The best order of 7 unequal line charges in a linear harmonic trap

7 classical particles move on the x axis: 3 of kind A (charge q = 1, trap energy 0.5x²), 3 of kind B (charge q = 2, trap energy x²) and 1 of kind C (charge q = 3, trap energy 1.5x²). A pair at distance r adds −qq′ ln r. Find the order in the ground state, and enclose its energy E₀.

Bounds, including the cost of other orders, are rounded outwards (lower ones down, upper ones up), and the closest rival's energy down and its slack up. Percentages come from the printed bounds.

Clusters first. Write each trap energy as kx²/2. The k total 12, so Lagrange's identity bounds the trap energy below by Σ_pairs kk′r²/24, and each pair can be minimized alone.
pair | number | energy | best r | minimum
AA | 3 | (1/24)r² − ln r | 3.464 | −0.7425
AB | 9 | (1/12)r² − 2 ln r | 3.464 | −1.4849
AC | 3 | (1/8)r² − 3 ln r | 3.464 | −2.2274
BB | 3 | (1/6)r² − 4 ln r | 3.464 | −2.9698
BC | 3 | (1/4)r² − 6 ln r | 3.464 | −4.4547
So E₀ ≥ −44.55. The sum of a triple's three such pair energies has the minimum (certified as below) AAA −1.881 (×1), ABA −3.230 (×9), ACA −4.642 (×3), ABB −5.129 (×9), ACB −7.199 (×9), BBB −7.523 (×1), BCB −10.175 (×3). Each pair lies in 5 triples, and dividing the total by 5 gives E₀ ≥ −38.78. The 35 clusters of 4, divided by 10, give −34.75. The 21 clusters of 5, divided by 10, give −31.88.

In a fixed order each pair energy is convex in x′ − x, so it lies above its tangent at trial positions, a constant force qq′/r. The particles then decouple. With G the net force on one from the others, minimizing kx²/2 − Gx gives E ≥ E_trial − Σ (kx − G)²/(2k) for that whole order. Take AABCBBA at −3.81, −2.91, −1.83, −0.3, 1.21, 2.54, 3.77. For each later particle, a row gives the distance, the pair energy and the force on that particle.
A₁ | 0.9, 0.10536, 1.111 | 1.98, −1.36619, 1.01 | 3.51, −3.76685, 0.855 | 5.02, −3.22686, 0.398 | 6.35, −3.69691, 0.315 | 7.58, −2.02551, 0.132
A₂ | 1.08, −0.15392, 1.852 | 2.61, −2.87805, 1.149 | 4.12, −2.83171, 0.485 | 5.45, −3.39123, 0.367 | 6.68, −1.89912, 0.15
B₃ | 1.53, −2.55161, 3.922 | 3.04, −4.44743, 1.316 | 4.37, −5.89905, 0.915 | 5.6, −3.44553, 0.357
C₄ | 1.51, −2.47266, 3.974 | 2.84, −6.26282, 2.113 | 4.07, −4.21093, 0.737
B₅ | 1.33, −1.14072, 3.008 | 2.56, −1.88001, 0.781
B₆ | 1.23, −0.41403, 1.626
particle | G | kx | slack
A₁ | −3.821 | −3.81 | 6.1×10⁻⁵
A₂ | −2.892 | −2.91 | 0.00016
B₃ | −3.648 | −3.66 | 3.6×10⁻⁵
C₄ | −0.898 | −0.9 | 6.7×10⁻⁷
B₅ | 2.384 | 2.42 | 0.00032
B₆ | 5.092 | 5.08 | 3.6×10⁻⁵
A₇ | 3.783 | 3.77 | 8.5×10⁻⁵
The rows' pair energies sum to −13.97696 − 11.15403 − 16.34362 − 12.94641 − 3.02073 − 0.41403, and the trap adds 29.99815. The minimum for AABCBBA is therefore in [−27.85833, −27.85763].

trial for AABCBBA | lower | upper | gap/(Σ_pairs qq′)
equal spacing 1.3 from −4.1, matched to the equilibrium | −29.5 | −27.1 | 4.0%
equilibrium rounded to 0.1 | −27.889 | −27.847 | 0.070%
equilibrium rounded to 0.01 | −27.85833 | −27.85763 | 0.0012%
equilibrium rounded to 0.001 | −27.857819 | −27.857798 | 3.5×10⁻⁵%
Here Σ_pairs qq′ = 60. Measured from the final upper bound, the cluster bounds leave 28%, 18%, 11% and 6.7%.

The closest rival, AABBCBA, taken at −3.82, −2.92, −1.85, −0.57, 0.92, 2.52, 3.76, has the unbalanced forces −0.002, 0.012, 0.021, −0.052, 0.041, −0.01, 0.009, so it can't go below its energy less its slack, −27.8339 − 0.0013 = −27.8352. Certifying all 70 orders (up to reflection) at their equilibria, in interval arithmetic, took 0.1 s. The table has the lowest 14 and the highest two.
rank | order | spacings | E, at least
1 | AABCBBA | 0.91, 1.08, 1.53, 1.51, 1.34, 1.23 | −27.857803
2 | AABBCBA | 0.90, 1.07, 1.27, 1.50, 1.60, 1.24 | −27.8341
3 | ABACBBA | 1.23, 1.04, 1.22, 1.50, 1.33, 1.23 | −27.8093
4 | AACBBBA | 0.92, 1.34, 1.51, 1.25, 1.32, 1.23 | −27.8039
5 | ABABCBA | 1.22, 1.02, 0.98, 1.49, 1.60, 1.24 | −27.7748
6 | ABBACBA | 1.23, 1.32, 0.97, 1.20, 1.59, 1.24 | −27.7660
7 | AABCBAB | 0.91, 1.08, 1.53, 1.50, 1.02, 1.12 | −27.727
8 | AABBCAB | 0.90, 1.07, 1.27, 1.49, 1.27, 1.14 | −27.714
9 | AABBBCA | 0.90, 1.07, 1.26, 1.24, 1.55, 1.52 | −27.714
10 | AAABCBB | 0.89, 0.77, 1.00, 1.49, 1.54, 1.45 | −27.706
11 | AAACBBB | 0.89, 0.79, 1.24, 1.49, 1.28, 1.44 | −27.703
12 | AABCABB | 0.91, 1.08, 1.52, 1.20, 1.00, 1.43 | −27.697
13 | AABACBB | 0.90, 1.06, 0.99, 1.20, 1.54, 1.45 | −27.692
14 | ABACBAB | 1.23, 1.04, 1.22, 1.49, 1.02, 1.12 | −27.678
69 | BBBAAAC | 1.43, 1.26, 0.93, 0.67, 0.70, 1.29 | −27.129
70 | BBAAABC | 1.42, 0.96, 0.67, 0.67, 0.94, 1.62 | −27.085
The first equilibrium's energy is at most −27.857802. So −27.857803 ≤ E₀ ≤ −27.857802, and the ground state is AABCBBA. Any inequivalent order costs at least 0.023 more, about 0.038% of Σ_pairs qq′.